Extinction rate of a population with infection, erosion and triplet annihilation

Each site of an infinite chain is empty (0) or holds a particle (1). Strings of adjacent sites change as follows:
1 → 0 at rate 1
10 → 11 and 01 → 11 at rate 2 each
10 → 00 and 01 → 00 at rate 2 each
111 → 000 at rate 1
Bound the gap α above the empty state: the supremum of the rates at which the mean particle number decays exponentially from every finite start.

Bounds are rounded outwards (lower ones down, upper ones up). Percentages come from the printed bounds.

Let [w] count the occurrences of a pattern w, with * for any site, and let a prime denote the expected rate of change. Empty sites can be eliminated, as in [10] = [1] − [11]. Then
[1]′ = −[1] − 3[111]
[11]′ = 4[1] − 10[11] + 4[1*1] − 2[111] − 2[1111]
[1*1]′ = 4[11] − 10[1*1] − [111] + 4[1**1] − 2[1111] − [1*111] − [111*1]
[111]′ = 4[11] + 4[1*1] − 16[111] + 2[1*11] + 2[11*1] − 2[1111] − 2[11111]

Lower bounds. These equations need not close. It is enough to find a combination F, at least a multiple of the particle number, with F′ ≤ −γF in every finite configuration; then α ≥ γ.
- F = [1] has F′ = −[1] − 3[111]. On the configurations 1, 11, 101, 111, 1001, 1011, 1101, 1111, −F′/F is 1.00, 1.00, 1.00, 2.00, 1.00, 1.00, 1.00, 2.50. In general −F′ − F = 3[111] ≥ 0, so α ≥ 1.
- F = 50[1] − 7[11] − 7[1*1] − 8[111] = 28[1] + 15[01] + 7[001] + 15[011] has F′ = −78[1] + 10[11] + 10[1*1] − [111] − 28[1**1] − 16[1*11] − 16[11*1] + 44[1111] + 7[1*111] + 7[111*1] + 16[11111]. On the configurations 1, 11, 101, 111, 1001, 1011, 1101, 1111, −F′/F is 1.56, 1.57, 1.57, 1.69, 1.84, 1.90, 1.90, 1.88. In general −F′ − 1.56F = 0.92[11] + 0.92[101] + 0.4[111] + 7[0111] + 28[1001] + 44[1011] + 37[1101] + 7[00111] + 7[01101] + 30[01111] ≥ 0, so α ≥ 1.56.

Upper bounds. Ending the process once its particles span more than 3 sites only speeds the decay. The shapes 1, 11, 101, 111 then have the generator G = [[−9,4,0,0], [6,−10,0,4], [10,0,−18,4], [0,6,1,−12]]. The vector f = (28, 42, 27, 31) has −Gf = (84, 128, 82, 93) ≤ 3.05f, so α ≤ 3.05. Widths 2, 4, 6, 9, 12 with f optimized give 4.58, 2.34, 1.86, 1.715, 1.6934 (the last in 4 s).

An F with F′ ≥ −γF likewise gives α ≤ γ. Linear programs over the patterns up to each length, verified in integers, give:
length | α ≥ | α ≤ | seconds
1 | 1.00 | 4.00 | 0.2
2 | 1.00 | 3.23 | 0.2
3 | 1.57 | 2.26 | 0.2
4 | 1.635 | 1.99 | 0.2
5 | 1.682 | 1.82 | 0.4
6 | 1.6874 | 1.749 | 0.8
8 | 1.6893 | 1.705 | 14

So 1.6893 ≤ α ≤ 1.6934, a width of 0.24% of the upper bound. Counts of single sites reach 59% of the upper bound.